Cluster expansion of a lattice gas on the centred square lattice: how to share the energy among clusters

The infinite centred square lattice consists of the integer points (x, y), of type A where x + y is even and B where it is odd, with metric R² = x² + y². Each site has an occupation n = 0 or 1, and H = Σ V nᵢnⱼ + Σ W nᵢnⱼnₖ + Σ Y nᵢnⱼnₖnₗ − Σ μ nᵢ, counting each pair once, with couplings labelled by symmetry class. W acts on every image of the right triangle (0,0), (1,0), (0,1) (2 per site). Y acts on every image of the square (0,0), (1,0), (0,1), (1,1) (1 per site).

class | R² | example | pairs per site
1 | 1 | (0,0) to (1,0), A–B | 2

Bound the ground-state energy per site, E₀, for (V₁, W, Y, μ) = (5, 2, 1, 24), (8, −1, 2, 28) and (−3, 1, 1, 6).

With spatial averages θ = ⟨n⟩, P = ⟨nᵢnⱼ⟩, T = ⟨nᵢnⱼnₖ⟩ and U = ⟨nᵢnⱼnₖnₗ⟩, the energy per site is E = 2V₁P₁ + 2WT + YU − (1/2)μθ_A − (1/2)μθ_B. If a cluster's energy ε averages to E over its symmetry images, then E₀ ≥ min ε. Equal shares divide each coefficient by the number of such terms in the cluster. Optimized shares, from a linear program, move weight between terms that are congruent under the lattice's symmetries. Consistent marginals also allow differences of congruent products that are not in H, which average to zero too. Every bound is checked exactly on all states. The clusters need not be nested, and a site's letter also stands for its value.

sites | cluster | terms in θ_A, θ_B, P₁, T, U | states up to symmetry
4 | a (0,0), b (1,0), c (0,1), d (1,1) | 2, 2, 4, 2, 1 | 9
9 | a (0,−1), b (1,−1), c (2,−1), d (0,0), e (1,0), f (2,0), g (0,1), k (1,1), l (2,1) | 4, 5, 12, 8, 4 | 102
10 | a (−1,−1), b (0,−1), c (−1,0), d (0,0), e (1,0), f (0,1), g (1,1), k (2,1), l (1,2), m (2,2) | 4, 6, 12, 10, 3 | 312
13 | a (1,−2), b (0,−1), c (1,−1), d (2,−1), e (−1,0), f (0,0), g (1,0), k (2,0), l (3,0), m (0,1), o (1,1), p (2,1), r (1,2) | 4, 9, 16, 16, 4 | 1236

The 4-site cluster can be checked by hand. The table below lists its states up to symmetry, with their sums of the terms in θ_A, θ_B, P₁, T, U, and their energies.
For (5, 2, 1, 24), equal shares for (θ_A, θ_B, P₁, T, U) are (−6, −6, 5/2, 2, 1), which gives ε₁ ≥ −13.
For (8, −1, 2, 28), equal shares are (−7, −7, 4, −1, 2), which gives ε₂ ≥ −14.
For (−3, 1, 1, 6), equal shares are (−3/2, −3/2, −3/2, 1, 1), which gives ε₃ ≥ −9.

abcd | sums of its terms | 2ε₁ | ε₂ | 2ε₃
0000 | 0, 0, 0, 0, 0 | 0 | 0 | 0
0001 | 1, 0, 0, 0, 0 | −12 | −7 | −3
0010 | 0, 1, 0, 0, 0 | −12 | −7 | −3
0011 | 1, 1, 1, 0, 0 | −19 | −10 | −9
0110 | 0, 2, 0, 0, 0 | −24 | −14 | −6
0111 | 1, 2, 2, 1, 0 | −22 | −14 | −13
1001 | 2, 0, 0, 0, 0 | −24 | −14 | −6
1011 | 2, 1, 2, 0, 0 | −26 | −13 | −15
1111 | 2, 2, 4, 2, 1 | −18 | −12 | −18

For (5, 2, 1, 24), take vacancies only at (1,0), with periods (2,0), (0,2) (4-site √2×√2 cell). Its moments (θ_A, θ_B, P₁, T, U) are (1, 1/2, 1/2, 0, 0), so E₀ ≤ −13. The table gives a lowest state of each cluster under equal shares, and its lower bounds. Gaps, in brackets, are relative to the ordering energy (a uniformly random configuration’s energy minus this one’s), −143/16 + 13 = 65/16. Consistent marginals gain nothing over optimized shares on these clusters. An entry “same” repeats the bound to its left.

sites | lowest state | equal | optimized
4 | 1011 | −13 | same
9 | 111101111 | −224/15 (48%) | −13
10 | 1110110111 | −208/15 (21%) | −13
13 | 1010110110101 | −89/6 (45%) | −13

So E₀ = −13. On 9 sites equal shares pick 111101111, which, averaged over the cluster's symmetries, gives ⟨be⟩ = 0 but ⟨ab⟩ = 1, although these are congruent.

For (8, −1, 2, 28), take particles on type A and vacancies on type B. Its moments are (1, 0, 0, 0, 0), so E₀ ≤ −14. Gaps, in brackets, are relative to the ordering energy, −81/8 + 14 = 31/8. Consistent marginals gain nothing over optimized shares on these clusters.

sites | lowest state | equal | optimized
4 | 0110 | −14 | same
9 | 111101111 | −218/15 (14%) | −14
10 | 1110110111 | −241/15 (53%) | −14
13 | 1010110110101 | −146/9 (57%) | −14

So E₀ = −14.

For (−3, 1, 1, 6), take the full lattice. Its moments are (1, 1, 1, 1, 1), so E₀ ≤ −9. Gaps, in brackets, are relative to the ordering energy, −67/16 + 9 = 77/16. Consistent marginals gain nothing over optimized shares on these clusters.

sites | lowest state | equal | optimized
4 | 1111 | −9 | same
9 | 111101111 | −47/5 (8.3%) | −9
10 | 1111111111 | −9 | same
13 | 1111110111111 | −55/6 (3.5%) | −9

So E₀ = −9.

The linear programs for the two largest clusters took 0.1 s on 10 sites and 0.6 s on 13 sites.